Thermal correlation of the spin-½ Heisenberg antiferromagnet on the square lattice with two types of bond at T = 6

The infinite square lattice has sites A and B in each cell (x,y). With a bare letter meaning cell 0, the bonds of type 1 are the translates of A–B, A–B(−1,0) and A–B(0,−1); those of type 2 are the translates of A–B(−1,−1). Each site has Pauli matrices σ = (X, Y, Z), and H is the sum of σᵢ·σⱼ over bonds of type 1 and (1/2) σᵢ·σⱼ over bonds of type 2. Bound ⟨Z₁Z₂⟩, where spin 1 is on A and spin 2 is on B, in any equilibrium state at temperature T = 6 that has all of H's symmetries.

Bounds are rounded outwards (lower ones down, upper ones up), unless marked "about". Gaps come from the printed numbers.

In equilibrium no local operator a can lower the free energy, which gives the energy–entropy balance ⟨a†[H,a]⟩/T ≥ ⟨a†a⟩ ln(⟨a†a⟩/⟨aa†⟩). The right side is convex, and so at least its tangent (1 + t)⟨a†a⟩ − c⟨aa†⟩ whenever c ≥ eᵗ.

Number the nearby sites 3 = B(−1,0), 4 = B(0,−1), 5 = B(−1,−1), 6 = A(1,0), 7 = A(0,1), 8 = A(1,1). Then [H, Z₁] = −2iY₁X₂ + 2iX₁Y₂ − 2iY₁X₃ + 2iX₁Y₃ − 2iY₁X₄ + 2iX₁Y₄ − iY₁X₅ + iX₁Y₅, and so on. Symmetry, with complex conjugation, reduces the averages needed below to m₁ = ⟨Z₁Z₂⟩, m₂ = ⟨Z₁Z₃⟩, m₃ = ⟨Z₁Z₅⟩, m₄ = ⟨Z₂Z₃⟩ and m₅ = ⟨Z₂Z₅⟩. Each inequality is scaled to whole numbers.

For a lower bound:
a = X₂ − X₁ − iY₁Z₂ + iZ₁Y₂ has ⟨a†a⟩ = 4 − 12m₁, ⟨aa†⟩ = 4 + 4m₁ and ⟨a†[H,a]⟩ = 16 − 48m₁ − 48m₂ − 12m₃ + 48m₄ + 12m₅, and with t = 2, c = 15/2 gives 31 + 87m₁ − 12m₂ − 3m₃ + 12m₄ + 3m₅ ≥ 0.
The positive operator (1 − X₂X₅)(1 − Y₂Y₅) gives 1 − 3m₅ ≥ 0.
The positive operator (1 + X₂X₃)(1 + X₁X₃) gives 1 + m₁ + m₂ + m₄ ≥ 0.
The positive operator (1 − X₂X₃)(1 − Y₂Y₃) gives 1 − 3m₄ ≥ 0.
Added with weights 1, 1, 10, 7, these make 49 + 97m₁ − 2m₂ − 3m₃ + m₄ ≥ 0. As no m exceeds 1 in size, m₁ ≥ −55/97, about −0.567.

For an upper bound:
a = X₂ − X₁ + iY₁Z₂ − iZ₁Y₂ has ⟨a†a⟩ = 4 + 4m₁, ⟨aa†⟩ = 4 − 12m₁ and ⟨a†[H,a]⟩ = −16 − 16m₁ − 48m₂ − 12m₃ − 16m₄ − 4m₅, and with t = 3/2, c = 9/2 gives 8 − 100m₁ − 12m₂ − 3m₃ − 4m₄ − m₅ ≥ 0.
The positive operator (1 + X₂X₃)(1 + X₁X₃) gives 1 + m₁ + m₂ + m₄ ≥ 0.
Added with weights 1, 3, these make 11 − 97m₁ − 9m₂ − 3m₃ − m₄ − m₅ ≥ 0. As no m exceeds 1 in size, m₁ ≤ 25/97, about 0.258.

Imposing this for every a on k connected sites, at 12 equally spaced t up to ±1.1, with stationarity and positive density matrices on k + 1 sites, is a semidefinite program. Gaps are relative to the size of a 14-site cluster's uncertified −0.18.
k | shapes of k sites | unknown averages | m₁ ≥ | m₁ ≤ | gap | time
1 | 1 | 3 | −1.000 | 0.334 | 741% | 0.09 s
2 | 3 | 6 | −0.482 | 0.019 | 278% | 0.3 s
3 | 4 | 71 | −0.380 | −0.024 | 198% | 3 s

At k = 3, the range is [−0.987, 0.334] without the balance inequalities, [−0.908, 0.115] with only the negative t, [−0.381, −0.021] with only the positive t, and [−0.432, −0.020] with four t up to ±0.9. Leaving out stationarity gives [−0.381, −0.023]. At other temperatures, with the t spaced to suit, it is [−0.052, −0.035] at T = 24, [−0.133, −0.051] at T = 12, [−0.689, 0.099] at T = 3 and [−0.893, 0.222] at T = 3/2.